Bose–Hubbard model on the hexagonal diamond lattice at filling 2/3

Each site of the infinite hexagonal diamond lattice (puckered honeycomb layers, joined by axial bonds) holds any number of bosons, n = b†b. A site has 3 layer bonds and 1 axial bond.
H = −Σ_layer K_ij − Σ_axial K_ij + Σ u_i, with K_ij = b_i†b_j + h.c. and u = (3/2)n(n − 1).
Bound e, the lowest energy per site at mean density ⟨n⟩ = 2/3.

Bounds and percentage ranges are rounded outwards (lower ends down, upper ends up). Gaps and other percentages come from the printed numbers.

Anderson's bound writes H as a sum of overlapping cluster Hamiltonians h, each at least its lowest level. A chemical potential handles the density: replacing u by v = u + 2.64n shifts e by 1.76. Each h conserves N = Σ n, so small N can be diagonalized (levels at or near the minimum are rounded down, to certified floors). For the tail of large N, h is bounded by a sum of one-site floors, since ±K_ij ≤ n_i + n_j.
A layer bond has h = −K₁₂ + ¼(v₁ + v₂). On |1, 1⟩, |2, 0⟩ (symmetrized) it is [1.32, −2; −2, 2.07]. For N = 0…2 the lowest levels are 0, −0.3401, −0.3399. For whole n the floor is 0.375n² − 0.715n ≥ 0.41n − 0.75 on each end, so h ≥ 0.41N − 1.5, which is at least −0.27 from N = 3 on.
An axial bond has the same h as a layer bond.
So e ≥ −1.76 + 3/2 × (−0.3401) + 1/2 × (−0.3401) ≥ −2.441.

For the star of bonds around a site, let h be 0.56u + 1.25n at the centre, plus the mean of 0.33u + 0.95n − 1.5K over its 3 layer neighbours, plus 0.11u + 0.32n − 0.5K for its axial neighbour. For N = 0…6 the lowest levels are 0, −0.32, −0.509, −0.5978, −0.596, −0.509, −0.338, and none is below −0.085 from there to N = 9. For whole n the floor is 0.84n² − 1.59n ≥ 0.3n − 1.05 on the centre, 0.165n² − (209/600)n ≥ 0.3n − 191/300 on each of 3 tips and 0.165n² − 0.345n ≥ 0.3n − 0.63 on one tip, so h ≥ 0.3N − 3.59, which is at least −0.59 from N = 10 on. The stars add up to H with u replaced by u + 2.52n, so e ≥ −1.68 − 0.5978 ≥ −2.278.

Trial states bound e from above. The best Gutzwiller product of one-site states that was found has probabilities P(0), P(1), … ≈ 0.457, 0.429, 0.103, 0.010, 0.001, <0.001, … with |⟨b⟩| = 0.80. From its unrounded amplitudes, on-site energy 0.406 and hopping −2.56 give e ≤ −2.154. Products of clusters of 2 sites, holding all the axial bonds, give −2.159. Those of 4 sites, holding 1/3 of the layer bonds and 1/2 of the axial bonds, give −2.162.

In the table, a cluster's bonds first have equal weights within a class, each with its share of its ends. Then each u, n and bond gets its own weight. The chemical potential is optimized for every entry. Sectors up to the listed N are certified one by one, on symmetric states, which hold the lowest level by Perron–Frobenius. A double star is a bond and every bond that touches it. Gaps from the reweighted bounds to −2.162 are relative to T = 2.56, the size of the hopping energy in the cluster product.
clusters | sites | N ≤ | states in the largest sector | e ≥ (equal) | e ≥ (reweighted) | gap | seconds
bonds | 2, 2 | 24 | 13 | −2.440 | −2.440 | 11% | 0.1
stars | 5 | 9 | 189 | −2.280 | −2.278 | 4.5% | 0.3
hexagons | 6, 6 | 9 | 518 | −2.287 | −2.285 | 4.8% | 0.4
double stars | 8, 8 | 18 | 80643 | −2.249 | −2.241 | 3.1% | 26

Once averaged over the lattice's symmetries, a state has the same ⟨n⟩, ⟨u⟩ and ⟨K⟩ throughout each class, and reweighting exploits that. The optimum of the equally weighted double stars has these uncertified averages:
part | averages | its best share of the class's u or K
α: 2 sites of degree 4 | ⟨n⟩ = 0.70, ⟨u⟩ = 0.38 | 0.52
β: 4 sites of degree 1 | ⟨n⟩ = 0.69, ⟨u⟩ = 0.34 | 0.16
γ: 2 sites of degree 1 | ⟨n⟩ = 0.70, ⟨u⟩ = 0.35 | 0.08
1 layer bond α–α | ⟨K⟩ = 1.30 | 0.30
4 layer bonds α–β | ⟨K⟩ = 1.35 | 0.48
2 axial bonds α–γ | ⟨K⟩ = 1.36 | 0.72
δ: 2 sites of degree 4 | ⟨n⟩ = 0.65, ⟨u⟩ = 0.32 | 0.17
ε: 6 sites of degree 1 | ⟨n⟩ = 0.62, ⟨u⟩ = 0.26 | 0.07
6 layer bonds δ–ε | ⟨K⟩ = 1.23 | 0.22
1 axial bond δ–δ | ⟨K⟩ = 1.24 | 0.28
After reweighting, ⟨u⟩ = 0.34 on sites, ⟨K⟩ = 1.29 on layer bonds and ⟨K⟩ = 1.29 on axial bonds. Leaving the weights of n, of u or of the bonds unoptimized gives −2.243, −2.244 or −2.247. With all weights free, also making equivalent sites agree on every P(n) up to n = 4 adds nothing visible. Thus −2.241 ≤ e ≤ −2.162, and the Gutzwiller bound is too high by 0.31% to 3.4% of T.

With the hopping scaled by s, using reweighted stars:
s | e ≥ | Gutzwiller e ≤ | its largest |⟨b⟩|
1/4 | −0.423 | −0.354 | 0.70
1/2 | −1.006 | −0.908 | 0.77
3/4 | −1.634 | −1.520 | 0.79
5/4 | −2.929 | −2.798 | 0.80
3/2 | −3.586 | −3.448 | 0.81
2 | −4.905 | −4.759 | 0.81
As e is concave in s, the true hopping energy at s = 1 is at least (−4.905 + 2.162)/1 = −2.743 and at most (−2.162 + 0.423)/0.75 < −2.318.